An electron in a nanocrystal of tetrahedral symmetry with 22 facets

In nm, the crystal is cut out by x ≤ 4, x + y ≤ 7 and x + y − z ≤ 6, with their images under permutations of x, y and z and changes of two signs. Bound the lowest eigenvalue λ of the continuum −∇² with hard walls, and the confinement energy 38.1λ/m meV for an effective mass of m = 0.067 electron masses.

Bounds are rounded outwards (lower ones down, upper ones up). Gaps, percentages and energies in meV come from the printed bounds.

facet | copies | corners | area | distance from (0, 0, 0) | copies×area/distance
x = 4 | 6 | (4, −3, −1), (4, −3, −3), (4, −1, −3), (4, 3, 1), (4, 3, 3), (4, 1, 3) | 20 | 4 | 30
x + y = 7 | 12 | (4, 3, 1), (3, 4, 1), (3, 4, 3), (7/2, 7/2, 7/2), (4, 3, 3) | 9√2/4 | 7√2/2 | 54/7
x + y − z = 6 | 4 | (4, −1, −3), (3, −1, −4), (−1, 3, −4), (−1, 4, −3), (3, 4, 1), (4, 3, 1) | 33√3/2 | 2√3 | 33

The volume is 160 + 63 + 132 = 355, and a ball of that volume has a lower level (Faber–Krahn), so λ ≥ 0.5115. A trial state that is constant on scaled copies of the surface gives λ ≤ π²Σ(area/distance)/(3×volume) ≈ π²×70.714/(3×355.00), at most 0.6554.

The section at height z or −z has the area S = 56 − 2z² for 0 ≤ z ≤ 1, 59 − 4z − z² for 1 ≤ z ≤ 3, 83 − 12z − z² for 3 ≤ z ≤ 7/2 and 132 − 40z + 3z² for 7/2 ≤ z ≤ 4. By Faber–Krahn in the plane it costs at least V = (2.4048255…)²π/S, so the lowest level of −f″ + Vf is a lower bound. With each slab's least V, integrate −f″ + Vf = 0.504f downwards from f(4) = 0:

down to z | largest S | V ≥ | −f′/f
3.75 | 24.19 | 0.751 | 4.02
3.5 | 28.75 | 0.631 | 2.02
3.25 | 33.44 | 0.543 | 1.35
3 | 38.00 | 0.478 | 1.00
2.75 | 40.44 | 0.449 | 0.792
2.5 | 42.75 | 0.424 | 0.644
2.25 | 44.94 | 0.404 | 0.533
2 | 47.00 | 0.386 | 0.444
1.75 | 48.94 | 0.371 | 0.370
1.5 | 50.75 | 0.357 | 0.305
1.25 | 52.44 | 0.346 | 0.246
1 | 54.00 | 0.336 | 0.192
0.75 | 54.88 | 0.331 | 0.142
0.5 | 55.50 | 0.327 | 0.094
0.25 | 55.88 | 0.325 | 0.048
0 | 56.00 | 0.324 | 0.0028

With no node and f still growing at the middle, λ ≥ 0.504. Among states even under x ↔ y and x ↔ −y, Liu's Crouzeix–Raviart bound (13062 faces) puts the first two levels above 0.530 and 0.959. Given the second, Lehmann–Goerisch turns each Ritz upper bound into a lower one, here with polynomials on 138 tetrahedra:

degree | functions | lower | upper | gap/upper | time
2 | 164 | 0.557 | 0.589 | 5.4% | 40 ms
3 | 573 | 0.5749 | 0.5763 | 0.24% | 0.1 s
4 | 1384 | 0.57559 | 0.57581 | 0.038% | 0.3 s
6 | 4764 | 0.575718 | 0.575743 | 0.0043% | 1.0 s

With 0.575718 ≤ λ ≤ 0.575743, the energy is 327.385 to 327.401 meV, of which Faber–Krahn proves 89% and the slices 88%. The lowest level that is odd under x ↔ y lies in [1.1178, 1.1190], by the same method, so it is 308.24 to 308.95 meV higher.